Dicke model of 2 + 10 qubits

Qubits with Pauli matrices X, Y, Z form groups of N = 2 and 10, and Σₛ sums over group s. They couple to an untruncated mode through q = a + a† and yₛ = ΣₛXᵢ/√Nₛ. In units of a's quantum,
H = a†a + 0.25Σ₁Zᵢ + 2Σ₂Zᵢ + 0.2qy₁ + 0.2qy₂.
Enclose the ground energy E over all spin sectors, and ⟨q²⟩.

Bounds and percentage ranges are rounded outwards (lower ends down, upper ends up), and product states' energies are rounded up. Gaps and percentage errors come from the printed numbers.

With |A|² = A†A, a†a = |a − a†|²/4 + q²/4 − 1/2, so the commuting coordinates x = (q, y₁, y₂) have the potential xᵀKx/4, with K = [1, 0.4, 0.4; 0.4, 0, 0; 0.4, 0, 0]. The qubits' splittings are Δ = 0.5, 4. If each group were an oscillator (Holstein–Primakoff), the squared frequencies would be the eigenvalues of diag(1, 0.5, 4)(K + diag(0, 0.5, 4)), so z³ − 17.25z² + 19.53z − 2.56 = 0 and z ≈ 0.151, 1.06, 16.0. The unrounded roots estimate E as (Σ√z − 5.5)/2 − 20.5 ≈ −20.53911. A product state with ⟨X⟩ = 0, 0, and each mode in its best Gaussian state, gives E ≤ −20.50000. Ritz's method on 1023 permutation-symmetric states about it gives E ≤ −20.53726, a gain of C ≈ 0.0373.

From below, subtract |A|²/4 for one operator A on each mode and each qubit, as if the ground state were a Gaussian in x.
For a: A = (a − a†) + 0.968q + 0.279y₁ + 0.081y₂. Its commutator leaves (0.968 − 1)/2 = −0.016.
For a qubit of group 1: A = −icY + 0.743(X − y₁/√2) + (0.191q + 0.688y₁ − 0.003y₂)/√2. Its own X has the weight 0.743 + (0.688 − 0.743)/2 = 0.7155, so c = 0.5/0.7155 ≈ 0.69881 makes the commutator supply 0.25Z. In the sum over the group, Σ(X − y/√N)² = N − y² and its cross terms cancel, so the group costs 2(c² + 0.743²)/4 ≤ 0.5202.
For a qubit of group 2: A = −icY + 2.001(X − y₂/√10) + (0.161q − 0.01y₁ + 1.999y₂)/√10. Its own X has the weight 2.001 + (1.999 − 2.001)/10 = 2.0008, so c = 4/2.0008 ≈ 1.9992, and the cost is 10(c² + 2.001²)/4 ≤ 20.00201.
Let W's rows be the linear forms in x that end each A. What is left of K is
K + diag(0, 0.743², 2.001²) − WᵀW = [0.000574, 0.00013, 0.000326; 0.00013, 0.000764, −0.000545; 0.000326, −0.000545, 0.00143].
That is positive semidefinite, with the nonzero pivots 5.7e-4, 7.3e-4, 7.2e-4, so E ≥ −0.016 − 0.5202 − 20.00201 = −20.53821.

With more digits, and with parts of W left out:
restriction | lower bound | gap/C | time
no x in the mode's A (adiabatic) | −21.001 | 12 | 20 ms
W diagonal | −20.969 | 12 | 20 ms
no q in the qubits' A | −20.584 | 1.3 | 20 ms
no y in the mode's A | −20.592 | 1.5 | 20 ms
no restriction | −20.53752 | 0.0070 | 20 ms
The oscillator estimate is too low by 4.2% to 5.0% of C.

Re-optimized squares give H + 0.01q² ≥ −20.52636 and H − 0.01q² ≥ −20.54899. Subtracting E ≤ −20.53726 and dividing shows 1.09 ≤ ⟨q²⟩ ≤ 1.173 in the ground state, where a's vacuum has 1.

With one thing changed, and C taken afresh in each row:
change | product state's ⟨X⟩ | its energy | oscillator estimate | E | gap/C
mode–qubit couplings × 0.25 | 0, 0 | −20.5000000 | −20.5021808 | [−20.5021775, −20.5021760] | 6.9e-4
× 0.5 | 0, 0 | −20.500000 | −20.508901 | [−20.508832, −20.508819] | 0.0015
× 0.75 | 0, 0 | −20.500000 | −20.520767 | [−20.520358, −20.520291] | 0.0033
× 1.5 | 0, 0 | −20.5000 | −20.6137 | [−20.5949, −20.5927] | 0.024
× 2 | 0.754, 0.064 | −20.544 | unstable | [−20.706, −20.693] | 0.087
each N × 4 | 0, 0 | −82.000000 | −82.039108 | [−82.038666, −82.038574] | 0.0024
each N × 20 | 0, 0 | −410.000000 | −410.039108 | [−410.039019, −410.038996] | 5.9e-4